Relaxation rate of a birth–death process with pairwise autocatalysis

A count n = 0, 1, 2, … rises by one at rate b(n) = 16 + 2n + 0.5n(n − 1) (inflow + division + pairwise autocatalysis) and falls by one at rate d(n) = n(n + 1) + 4 min(n, 1) (recombination with an excess partner + service). Bound the generator's gap Δ, with no cut-off on n.

Bounds are rounded outwards (lower ones down, upper ones up), and the constant B in Hardy's inequality is rounded up. Percentages come from the printed bounds.

For any observable f, the differences f(n+1) − f(n) decay under a tridiagonal matrix whose row n is −d(n), a(n) = b(n) + d(n+1), −b(n+1). Constants drop out, so its lowest level is Δ. A positive trial vector with successive ratios v(n) gives Chen's Barta-type bound Δ ≥ inf κ(n), κ = a(n) − d(n)/v(n−1) − b(n+1)v(n).
With v = 1, κ = n for n ≥ 1, and runs 4, 1, 2, 3, 4, 5, …. Its least value is at n = 1, so Δ ≥ 1.

From π(n+1)/π(n) = b(n)/d(n+1), the equilibrium π runs 0.025, 0.066, 0.12, 0.16, 0.16, 0.14, 0.11, 0.080, 0.054, 0.034, 0.021, 0.013, 0.0073, 0.0042, 0.0023, …, with median 4. Hardy's inequality gives Δ ≥ 1/(4B), where B is the largest product of a tail's probability and the resistance Σ1/(πb) between it and the median. From the unrounded π, the largest on each side are 0.209 × 0.659 for n ≤ 2 and 0.219 × 0.608 for n ≥ 7. So Δ ≥ 1/(4 × 0.138) ≥ 1.81.

To force κ ≥ x, take p(n) = b(n+1)v(n) from the pivots p(n) = a(n) − x − b(n)d(n)/p(n−1):
n | b | d | a | p at x = 4.6, rounded down | at 4.8, up
0 | 16 | 0 | 22 | 17.4 | 17.2
1 | 18 | 6 | 28 | 17.1 | 17
2 | 21 | 10 | 37 | 20.1 | 19.9
3 | 25 | 16 | 49 | 24.4 | 24.1
4 | 30 | 24 | 64 | 29.8 | 29.4
5 | 36 | 34 | 82 | 36.3 | 35.6
6 | 43 | 46 | 103 | 43.9 | 42.7
7 | 51 | 60 | 127 | 52.6 | 50.6
8 | 60 | 76 | 154 | 62.7 | 59.1
9 | 70 | 94 | 184 | 74.4 | 67.9
10 | 81 | 114 | 217 | 88.2 | 76.3
11 | 93 | 136 | 253 | 104 | 82.5
12 | 106 | 160 | 292 | 124 | 81.7
13 | 120 | 186 | 334 | – | 56.1
14 | 135 | 214 | 379 | – | −140
As p(12) ≥ b(13), continue with v = 1. Then κ(13 + j) − 4.6 ≥ j + 8.4 ≥ 0, so Δ ≥ 4.6. The pivot −140 shows that a finite block has a level at or below 4.8, so Δ ≤ 4.8.

The same two tests, with x optimized:
pivots kept | tail v | Δ ≥ | Δ ≤ | width over the best upper bound | seconds
4 | 1 | 2.41 | 8.60 | 131% | 0.02
7 | 1 | 3.87 | 5.96 | 44% | 0.01
11 | 1 | 4.60 | 4.95 | 7.4% | 0.01
15 | 1 | 4.7038 | 4.747 | 0.92% | 0.02
19 | 1 | 4.71285 | 4.7170 | 0.088% | 0.02
22 | 1 | 4.71348 | 4.71415 | 0.014% | 0.02
26 | 1 | 4.71358 | 4.71364 | 0.0013% | 0.03

So 4.71358 ≤ Δ ≤ 4.71364, a width of 0.0013% of the upper bound. Hardy reaches 38% of that bound, and v = 1 reaches 21%. The test function n has ⟨b⟩/Var n ≈ 37.4/7.03, about 1.13 times that bound (uncertified).